A rotating quantum dot: 6 spin-polarized electrons with angular momentum 17 at coupling 1

In the 2D continuum and in oscillator units, 6 spin-polarized electrons have H = Σ (pᵢ² + rᵢ²)/2 + Σ 1/rᵢⱼ, with 15 pairs. Bound the lowest energy E with total angular momentum 17.

Final and intermediate bounds are rounded outwards (lower ones down, upper ones up), with their coefficients rounded in the safe direction. Gaps come from the printed bounds.

1. No repulsion. Angular momentum 17 takes at least 17 quanta, so E ≥ 17 + 6 = 23.

2. A tangent. 1/r is convex in r², so 1/r ≥ 3/(2d) − r²/(2d³) for any d > 0, which leaves a solvable oscillator. The sum of rᵢⱼ² is the particle number times the sum of squared distances from the centre of mass, so only the relative modes soften, to a frequency Ω. Here Ω² = 1 − 6/d³ and the constant is 22.5/d. The 17 quanta cost 1 each in the centre of mass and Ω < 1 otherwise, so with zero-point motion the oscillators give at least 1 + 22Ω. At and near the optimized d:
d = 2.8: Ω = √(1 − 6/2.8³) ≥ 0.8524 and E ≥ 1 + 22·0.8524 + 22.5/2.8 ≥ 27.788
d = 3.1: Ω = √(1 − 6/3.1³) ≥ 0.8936 and E ≥ 1 + 22·0.8936 + 22.5/3.1 ≥ 27.917
d = 3.9: Ω = √(1 − 6/3.9³) ≥ 0.9480 and E ≥ 1 + 22·0.9480 + 22.5/3.9 ≥ 27.625

3. A determinant. Fill the unit oscillator's orbitals, labelled by right and left circular quanta: (0,0) (1,0) (2,0) (3,0) (5,0) (6,0) for all spins parallel. The pair distribution follows from the form factors ⟨a|e^(ik·r)|b⟩, quoted without e^(−x/2), where x = k²/2. Each mode contributes the Laguerre polynomial Lₙ(y) on the diagonal, and the squared modulus (m!/n!)y^(n−m)[Lₘ^(n−m)(y)]² between m < n quanta, with y = x/2.
The diagonal form factors sum to 6 − 17x/2 + 29x²/8 − 31x³/48 + 5x⁴/96 − 7x⁵/3840 + x⁶/46080, whose square is 36 − 102x + 463x²/4 − 555x³/8 + 4751x⁴/192 − 2683x⁵/480 + 1903x⁶/2304 − 207x⁷/2560 + 107x⁸/20480 − 241x⁹/1105920 + 247x¹⁰/44236800 − 7x¹¹/88473600 + x¹²/2123366400.
Exchange removes the sum of all squared moduli, 6 − 5x + 21x²/2 − 49x³/8 + 139x⁴/64 − 101x⁵/192 + 71x⁶/720 − 7x⁷/512 + 53x⁸/40960 − 173x⁹/2211840 + 7x¹⁰/2457600 − x¹¹/17694720 + x¹²/2123366400.
Halving the rest, Σ⟨e^(ik·rᵢⱼ)⟩ = (15 − 97x/2 + 421x²/8 − 253x³/8 + 2167x⁴/192 − 4861x⁵/1920 + 931x⁶/2560 − 43x⁷/1280 + 161x⁸/81920 − 103x⁹/1474560 + 121x¹⁰/88473600 − x¹¹/88473600)e^(−x). By Fourier transformation, xʲe^(−x) adds to ⟨rˢ⟩ the Gaussian's value times (−s/2)(1 − s/2)…(j − 1 − s/2).
In Σ⟨1/rᵢⱼ⟩ the powers of x count as 1, 1/2, 3/4, 15/8, … times √(π/2), which gives (15 − 97/4 + 1263/32 − 3795/64 + 75845/1024 − 306243/4096 + 1935549/32768 − 1162161/32768 + 65270205/4194304 − 78873795/16777216 + 117366249/134217728 − 20369349/268435456)·√(π/2) ≤ 6.8729.
Its centre of mass isn't in the ground state, so the determinant is kept whole, with the oscillator energy 23, half of it kinetic.

4. The upper bound. Stretching that state by t gives ⟨H⟩ ≤ 23/(2t²) + 23t²/2 + 6.8729/t. At t = 1.07, E ≤ 29.635.

Result: 27.917 ≤ E ≤ 29.635. The gap is 25.9% of the trial energy's rise above step 1, 6.635.

The single tangent and the same determinant at other couplings, with gaps relative to the upper bound's rise above 23:
Coupling 0.2: 24.0055 ≤ 1 + 22·√(1 − 1.2/3³) + 4.5/3 ≤ E ≤ (23/2)(1.015² + 1/1.015²) + 1.37458/1.015 ≤ 24.3645, a gap of 26.3%
Coupling 0.6: 25.9827 ≤ 1 + 22·√(1 − 3.6/3.1³) + 13.5/3.1 ≤ E ≤ (23/2)(1.04² + 1/1.04²) + 4.12374/1.04 ≤ 27.0360, a gap of 26.1%
Coupling 1.5: 30.283 ≤ 1 + 22·√(1 − 9/3.2³) + 33.75/3.2 ≤ E ≤ (23/2)(1.1² + 1/1.1²) + 10.30935/1.1 ≤ 32.792, a gap of 25.6%
Coupling 2.5: 34.844 ≤ 1 + 22·√(1 − 15/3.4³) + 56.25/3.4 ≤ E ≤ (23/2)(1.17² + 1/1.17²) + 17.18225/1.17 ≤ 38.829, a gap of 25.2%
Coupling 5: 45.453 ≤ 1 + 22·√(1 − 30/3.7³) + 112.5/3.7 ≤ E ≤ (23/2)(1.3² + 1/1.3²) + 34.3645/1.3 ≤ 52.674, a gap of 24.3%